First stop band for sound in a laminate of four layers

Longitudinal waves cross an infinite laminate of period 1, obeying −(p u′)′ = λ w u with λ = (2πν)². Its layers have thicknesses d = 0.1, 0.3, 0.1 and 0.5, moduli p = 20, 2, 5 and 10, and densities w = 1.5, 1.5, 1.5 and 2. Bound the frequencies ν₁ and ν₂ at the edges of the first gap.

Bounds are rounded outwards (lower ones down, upper ones up). Percentages come from the printed numbers, and those after “at least” are rounded down.

The edges are the two lowest antiperiodic eigenvalues λⱼ = 1/xⱼ, and by Hadamard's theorem the period's transfer matrix has (2 + tr T)/4 = Π(1 − λxⱼ). A layer with r = d/p, m = wd and φ² = λrm multiplies (u, pu′) by [[cos φ, r sin φ/φ], [−λm sin φ/φ, cos φ]]. The running product T is a power series with exact rational coefficients, shown here cut short and rounded:

through layer | r | m | T₁₁ | T₁₂ | T₂₁ | T₂₂
1 | 0.005 | 0.15 | 1 − 0.000375λ + 2.3438×10⁻⁸λ² | 0.005 − 6.2500×10⁻⁷λ | −0.15λ + 1.8750×10⁻⁵λ² | 1 − 0.000375λ + 2.3438×10⁻⁸λ²
2 | 0.15 | 0.45 | 1 − 0.056625λ + 0.00045846λ² | 0.155 − 0.0019131λ | −0.6λ + 0.0103125λ² | 1 − 0.036375λ + 0.00022812λ²
3 | 0.02 | 0.15 | 1 − 0.070125λ + 0.00075602λ² | 0.175 − 0.0028831λ | −0.75λ + 0.019781λ² | 1 − 0.061125λ + 0.00058165λ²
4 | 0.05 | 1 | 1 − 0.132625λ + 0.0039149λ² | 0.225 − 0.010731λ | −1.75λ + 0.11699λ² | 1 − 0.261125λ + 0.0065554λ²

The full, unrounded product has
(2 + tr T)/4 ≈ 1 − 0.0984375 λ + 0.002617569 λ² − 2.787482×10⁻⁵ λ³ + 1.592574×10⁻⁷ λ⁴ − 5.665907×10⁻¹⁰ λ⁵ + …

The xⱼ are the Green's operator's eigenvalues, all positive, and Newton's identities give its traces sₙ = Σ xⱼⁿ:
s₁ = Σr Σm/4 = 0.225×1.75/4 = 0.0984375
s₂ ≈ 0.0984375 s₁ − 0.002617569 × 2 ≈ 0.004454803
s₃ ≈ 0.0984375 s₂ − 0.002617569 s₁ + 2.787482×10⁻⁵ × 3 ≈ 0.0002644772
s₄ ≈ 0.0984375 s₃ − 0.002617569 s₂ + 2.787482×10⁻⁵ s₁ − 1.592574×10⁻⁷ × 4 ≈ 1.648062×10⁻⁵
s₅ ≈ 0.0984375 s₄ − 0.002617569 s₃ + 2.787482×10⁻⁵ s₂ − 1.592574×10⁻⁷ s₁ + 5.665907×10⁻¹⁰ × 5 ≈ 1.041357×10⁻⁶

Since x₁ ≤ s₁, ν₁ ≥ 0.507 (Lyapunov, Krein). The ratio sₙ/sₙ₋₁ bounds x₁ from below, being a weighted mean of the xⱼ. Likewise the roots of (s₃ − xs₂)(s₅ − xs₄) = (s₄ − xs₃)² are Ritz values, and bound x₁ and x₂ from below. From these s₂ to s₅, x² − 0.0807822x + 0.00109644 ≈ 0, so x₁ ≥ 0.063521 and x₂ ≥ 0.0172. Each leaves less of s₅ for the other: x₁⁵ + x₂⁵ ≤ s₅, with x₂ ≤ x₁, gives x₁ ≤ 0.063591 and x₂ ≤ 0.0236. The exact traces confirm all four. Without rounding, in terms of ν = 1/(2π√x), and ending at other traces, against a true gap of about 0.50863 (uncertified, from the roots of 2 + tr T):

last trace | ν₁ | ν₂ | share of the gap proved
1 | ≥ 0.507 | ≥ 0.717 | none
2 | [0.616, 0.749] | ≥ 0.732 | none
3 | [0.628, 0.654] | ≥ 0.815 | 31.7%
4 | [0.6305, 0.6350] | [0.907, 1.685] | 53.5%
5 | [0.63113, 0.63149] | [1.03, 1.22] | 78.3%
6 | [0.631210, 0.631232] | [1.110, 1.153] | 94.1%
7 | [0.6312155, 0.6312169] | [1.1332, 1.1424] | 98.7%
8 | [0.6312158, 0.6312160] | [1.1384, 1.1404] | 99.7%
9 | [0.6312158, 0.6312159] | [1.13955, 1.13996] | 99.9%

Nine traces take 24 ms and forbid 0.6312159 < ν < 1.13955, a band 57% as wide as its central frequency. By their upper bounds, the two edges supply at least 64% and 19% of s₁, and 97% and 2.8% of s₃. The travel time is Σ√(rm) ≈ 0.02739 + 0.2598 + 0.05477 + 0.2236, so Bragg's condition gives ν ≈ 0.884, inside the gap.